Two-dimensional He⁺ at 0.1 bohr from a hard wall, in an electric field of 150: a lower bound from the local energy, built term by term

An electron moves in the xz plane at distance r from a nucleus of charge 2 fixed at the origin. An electric field of 150 is parallel to z. A hard wall confines it to z ≥ −0.1. E is the ground-state energy. In atomic units
  H = −∇²/2 + V, with V = 150z − 2/r.
A large variational calculation gives E ≈ 24.7502 (computed). The task is to prove a lower bound without a basis set.

The configurations are |z| ≤ r with z ≥ −0.1. The lowest state is unique and has no nodes, so it is a function of r and z. With Δ = ∇²,
  |∇r|² = 1, |∇z|² = 1, ∇r·∇z = z/r, Δr = 1/r, Δz = 0.

The local energy of φ = exp(−S) is
  W = Hφ/φ = V + ΔS/2 − |∇S|²/2.
For any state ψ of this form, integration by parts gives ⟨ψ|H − W|ψ⟩ = ∫|∇ψ − ψ∇φ/φ|²/2 ≥ 0, so E ≥ inf W (Barta's inequality). Here S must be finite inside the region. It may have cusps, but no kink across a line, which would add a delta function to W. W is concave in the coefficients of S, so optimizing them is a convex problem with one constraint for each configuration, and only a few constraints are active. Adding a multiple of f to S changes W at the rate Δf/2 − ∇S·∇f. It can raise the best bound by at most its coefficient times the sum of these rates, weighted by the active constraints' Lagrange multipliers. Limits are for ε → 0⁺. Where W diverges, the constraint is that its leading coefficient is not negative, and the rates are those of that coefficient. The rates use the printed coefficients. Multipliers and optimized values are only computed. The multipliers add up to 1, apart from those where W diverges, and negligible ones are left out. “Proved” means that W ≥ the bound, with its denominators cleared, was verified rigorously for all configurations by Bernstein subdivision. Proved bounds are rounded down, and the gaps and their percentages come from the bounds and E as printed.

Start with S = αr + βz + γ ln(0.1 + z), for which
  W = (α − 4)/(2r) − α²/2 + 150z − γ/(2(0.1 + z)²) − (β + γ/(0.1 + z))²/2 − αz(β + γ/(0.1 + z))/r.
With γ = −0.9, β = 4.8 and α = 4.2, E ≥ 15.2 is proved, which leaves a gap of 9.6 to the computed E.
At the optimum, the active constraints are:
  (1) r = 0.14, z = 0.14 (along +z): multiplier 0.67
  (2) r = 0.03, z = −0.03 (along −z): multiplier 0.29
  (3) r = 1/ε + 0.08, z = 0.08 (far away, at 90° to +z): W → −α²/2 − β²/2 − 50βγ/9 − 1250γ²/81 − 1250γ/81 + 12, multiplier 0.04
Constraint (1) lies on r = z, where
  W = (α − 4)/(2z) + 150z − γ/(2(0.1 + z)²) − (α + β + γ/(0.1 + z))²/2.

Each new term comes from a scan of simple ones, with constants sized from the variational wave function. Every candidate in turn is added, with all the coefficients roughly optimized, and one is picked by how much of the gap it closes, with a penalty for a long Δf. The other candidates shown are sampled afterwards, favouring those that gain, but leaving out any that beat it or nearly tie. Pairs of the candidates shown are tried too, though some may be skipped. A pair is kept only if it looks clearly better than those tried that include the term picked and have no tiny coefficient. The search also tries dropping a term that it added earlier, or changing any constant in it. These tries are reported only when they are adopted.

Round 1. About 40 candidates are tried for a term δf, including these:
  f = z²/(0.05 + r²), Δf = 2/(0.05 + r²) − 12z²/(0.05 + r²)² + 8r²z²/(0.05 + r²)³.
  f = 1/(0.3 + z), Δf = 2/(0.3 + z)³.
  f = 1/(0.1 + r + z), Δf = −1/(r(0.1 + r + z)²) + 4/(0.1 + r + z)³ + 4z/(r(0.1 + r + z)³).
  f = z²/(0.02 + r²), Δf = 2/(0.02 + r²) − 12z²/(0.02 + r²)² + 8r²z²/(0.02 + r²)³.
  f = rz, Δf = 3z/r. It makes ε²W → −δ²/2 at r = 1/ε, z = 0, so δ = 0.
With all the coefficients optimized again:
  f | rates at (1), (2), (3) | weighted sum | best δ | bound
  z²/(0.05 + r²) | −21, 3.4, 0 | −13 | −0.14 | 17.0
  1/(0.3 + z) | 39, −120, 17 | −8.0 | −0.10 | 16.4
  1/(0.1 + r + z) | 120, −1700, 0 | −410 | −0.015 | 18.7
  z²/(0.02 + r²) | −44, 2.2, 0 | −29 | −0.080 | 16.9
Keep 1/(0.1 + r + z), so that S = αr + βz + γ ln(0.1 + z) + δ/(0.1 + r + z).
With δ = −0.015, γ = −1, β = 4.4 and α = 3.6, E ≥ 18.5 is proved, which leaves a gap of 6.3.
At the optimum, the active constraints are:
  (1) r = 0.098, z = 0.098 (along +z): multiplier 0.8
  (2) r = 0.05, z = −0.05 (along −z): multiplier 0.14
  (3) r = 1/ε + 0.07, z = 0.07 (far away, at 90° to +z): W → −α²/2 − β²/2 − 100βγ/17 − 5000γ²/289 − 5000γ/289 + 21/2, multiplier 0.06
Constraint (2) lies on r = −z, where
  W = −(α − 100δ − 4)/(2z) + 150z − γ/(2(0.1 + z)²) − (α − β − γ/(0.1 + z))²/2.

Round 2. About 40 candidates are tried for a term ηf, including these:
  f = 1/(0.3 + r + z), Δf = −1/(r(0.3 + r + z)²) + 4/(0.3 + r + z)³ + 4z/(r(0.3 + r + z)³).
  f = ln(0.05 + r²), Δf = 80/(1 + 20r²)².
  f = z³/(0.5 + r)³, Δf = 6z/(0.5 + r)³ − 21z³/(r(0.5 + r)⁴) + 12z³/(0.5 + r)⁵.
  f = z/(0.2 + r²), Δf = −200z/(1 + 5r²)³.
  f = z/(0.5 + r), Δf = 2z/(0.5 + r)³ − 3z/(r(0.5 + r)²).
With all the coefficients optimized again:
  f | rates at (1), (2), (3) | weighted sum | best η | bound
  1/(0.3 + r + z) | 39, −110, 0 | 16 | 0.079 | 19.9
  ln(0.05 + r²) | 17, −0.29, 0 | 14 | 0.11 | 20.0
  z³/(0.5 + r)³ | 0.29, 0.16, 0 | 0.25 | 3.3 | 19.4
  z/(0.2 + r²) | −23, 97, 0 | −4.8 | −0.33 | 20.2
  z/(0.5 + r) | −8.3, 36, 0 | −1.6 | −0.88 | 20.0
Keep z/(0.2 + r²), so that S = αr + βz + γ ln(0.1 + z) + δ/(0.1 + r + z) + ηz/(0.2 + r²).
With η = −0.3, δ = −0.015, γ = −1, β = 5.93 and α = 3.5, E ≥ 20 is proved, which leaves a gap of 4.8.

So far, S = 3.5r + 5.93z − ln(0.1 + z) − 0.015/(0.1 + r + z) − 0.3z/(0.2 + r²)
gives E ≥ 20. The gap is 50% of the first one.

The search went further. Those steps are left out, as each gained little or was not proved, but they did lead to a better bound. The best one proved is E ≥ 21, which leaves a gap of 3.8, and comes from
  S = 3.3r + 5.64z − ln(0.1 + z) − 0.02/(0.1 + r + z) − 0.3z/(0.2 + r²) + 4z³/(0.5 + r)² + 0.05 ln(0.02 + r²).